Moment hierarchy for the spin-1 Heisenberg model on a four-coordinated cubic net

Spins 1 sit on an infinite four-coordinated cubic net. Its 3D cell has twelve sites (A1 to A12), and A7(1,1,1) is A7 shifted by (1,1,1) cells. Each cell's 24 bonds are equivalent, with J = 1: A1–A2, A1–A3, A1–A4, A1–A7(1,1,1), A2–A5(0,1,0), A2–A6, A2–A8(0,1,1), A3–A5, A3–A9, A3–A12(0,0,1), A4–A5(1,1,0), A4–A9(0,1,0), A4–A12, A5–A7, A6–A7, A6–A10(−1,0,0), A6–A11, A7–A8, A8–A10, A8–A11(0,−1,0), A9–A10, A9–A11(1,0,1), A10–A12, A11–A12.
H = Σ J Sᵢ·Sⱼ counts each bond once, with ħ = 1. Bound the ground-state energy per site, e.

Bounds and proved ranges are rounded outwards (lower ends down, upper ends up), and a tiny safety margin can shift even round values. Gaps and percentages come from the printed numbers.

Let c be the mean of ⟨S·S⟩ over the bonds. Then e = 2c. Squares give a first bound. Their four-spin terms cancel by S×S = iS, and an unbonded pair is given its extreme S·S.
Let S be A1's spin, and L the sum over A2, A3, A4, A7(1,1,1). For U = −5S − L + iS×L and V = 5 + S·L,
  0 ≤ U†·U + V² = 75 + 27S·L + 3L².
On average S·L = 4c and L² ≤ 20, so 108c ≥ −135.
Multiplying by 1/54 gives e ≥ −2.5000.

Any state bounds e from above. These repeat a unit along the given cell vectors, perhaps with commuting or disjoint gates on top, so that interval arithmetic can evaluate them on the infinite lattice.
optimized unit | repeated by | e ≤
twelve unentangled spins | (1,0,0) (0,1,0) (0,0,1) | −2 + 10⁻⁶
twelve spins with 24 commuting gates exp(−iθSᶻSᶻ), one a bond, in local axes | (1,0,0) (0,1,0) (0,0,1) | −2.2649
two 9-site and one 6-site cluster | (1,1,0) (1,0,1) (0,1,1) | −2.1511
one 10-site and one 2-site cluster joined by four 3-site gates | (1,0,0) (0,1,0) (0,0,1) | −2.2446

The matrix ⟨P†Q⟩ over any list of operators is positive semidefinite in every state. A ground state averaged over symmetries keeps its energy, so entries can be equated under translations and 48 point operations, and many vanish or coincide by spin symmetries and time reversal. Optimizing over the remaining entries, or moments, is a semidefinite program, whose dual certificate is verified in interval arithmetic. The list is centred on A1, with 1 included, and reach is the sum of an operator's sites' distances from the centre, in bonds. For example, with A1, A2, A3 as sites 0 to 2, the matrix's real part, summed over components, includes
P \ Q | S₀ | S₁ | S₂ | iS₀×S₁ | iS₀×S₂
S₀ | 2 | c | c | −c | −c
S₁ | c | 2 | ⟨S₁·S₂⟩ | c | 0
S₂ | c | ⟨S₁·S₂⟩ | 2 | 0 | c
iS₀×S₁ | −c | c | 0 | 4 − c − ⟨(S₀·S₁)²⟩ | 2⟨S₁·S₂⟩ − Re⟨(S₀·S₁)(S₀·S₂)⟩
iS₀×S₂ | −c | 0 | c | 2⟨S₁·S₂⟩ − Re⟨(S₀·S₁)(S₀·S₂)⟩ | 4 − c − ⟨(S₀·S₂)²⟩

rung | operators added (how many) | moments | e ≥ | relative gap to −2.2649 | seconds
1 | Sᵢ to reach 1 (5) | 3 | −4.0001 | 77% | <0.1
2 | Sᵢ to reach 4 (91) | 98 | −4.0001 | 77% | 0.1
3 | Sᵢ·Sⱼ on bonds to reach 3 (16) | 122 | −4.0001 | 77% | 0.1
4 | Sᵢ×Sⱼ on bonds to reach 5 (52) | 300 | −2.3927 | 5.6% | 0.4
5 | rank-2 SᵢSⱼ on bonds to reach 3 (16) | 300 | −2.3927 | 5.6% | 0.4
6 | products of spins two steps apart to reach 2 (54) | 641 | −2.3508 | 3.8% | 0.8
7 | three-spin products to reach 3 (72) | 1304 | −2.3374 | 3.2% | 2
8 | Sᵢ to reach 5 (167); Sᵢ·Sⱼ on bonds to reach 5 (52); Sᵢ×Sⱼ on bonds to reach 9 (244); rank-2 SᵢSⱼ on bonds to reach 5 (52); three-spin products to reach 5 (120) | 4392 | −2.3270 | 2.7% | 68
Rank 2 is the symmetric traceless part of the tensor product, and pairs two steps apart get all three products. Three-spin products live on connected triples, as Sᵢ(Sⱼ·Sₖ) and Sᵢ·(Sⱼ×Sₖ). The levels of a four-arm star require 4c ≥ −5, but rungs 1, 2 and 3 have −8.000, −8.000 and −8.000. Rung 4 has −4.785.

Starting from rung 7's −2.3374, each group of operators is either dropped or extended by one shell, and the extensions' gains were used to choose rung 8:
operators | e ≥ if dropped | next reach (how many) | moments | e ≥ if extended
Sᵢ | −2.4079 | 5 (167) | 1831 | −2.3334
Sᵢ·Sⱼ on bonds | −2.3448 | 5 (52) | 1460 | −2.3373
Sᵢ×Sⱼ on bonds | −2.3951 | 7 (120) | 1896 | −2.3314
rank-2 SᵢSⱼ on bonds | −2.3374 | 5 (52) | 1460 | −2.3374
products of spins two steps apart | −2.3468 | 4 (228) | 2569 | −2.3359
three-spin products | −2.3508 | 5 (120) | 2108 | −2.3359
Dropping Sᵢ costs most, 0.0705 or 97% of that rung's gap. Of the extensions that were run, that of Sᵢ×Sⱼ on bonds gains most, 0.006 or 8.3% of that rung's gap.

Rung 8 raises the −2.5000 worked out above to −2.3270, with a separate certificate that isn't printed. So −2.3270 ≤ e ≤ −2.2649, which is 0.2649 to 0.3270 below the unentangled state's −2. Quantum Monte Carlo on 768 sites at temperature 1/20 gives an uncertified −2.3033 ± 0.0003, 38% of the way from the lower bound to the upper. Minimizing and maximizing a mean under rung 7 and e ≤ −2.2649 bounds it too.
symmetry-averaged mean | rung 8, uncertified | proved range
S·S on A1–A6 (2 steps) | 0.871 | 0.677 to 0.976
S·S on A1–A5 (2 steps) | 0.866 | 0.652 to 0.979
S·S on A1–A10 (3 steps) | −0.854 | −1.142 to −0.488
S·S on A1–A11 (3 steps) | −0.853 | −1.081 to −0.538
S·S on A1–A8 (4 steps) | 0.833 | 0.523 to 0.992

At other values of the spin S, rung 7 and a state with commuting gates, its repeating unit and angles chosen afresh for each row, give these bounds, beside the rung's uncertified means, all divided by S²:
S | e/S² ≥ | e/S² ≤ | relative gap | c | S·S on A1–A6
1/2 | −2.7264 | −2.5578 | 6.6% | −1.36 | 0.77
3/2 | −2.2181 | −2.1734 | 2.1% | −1.11 | 0.92
2 | −2.1610 | −2.1288 | 1.5% | −1.08 | 0.94
5/2 | −2.1275 | −2.1024 | 1.2% | −1.06 | 0.95
3 | −2.1056 | −2.0850 | 0.99% | −1.05 | 0.96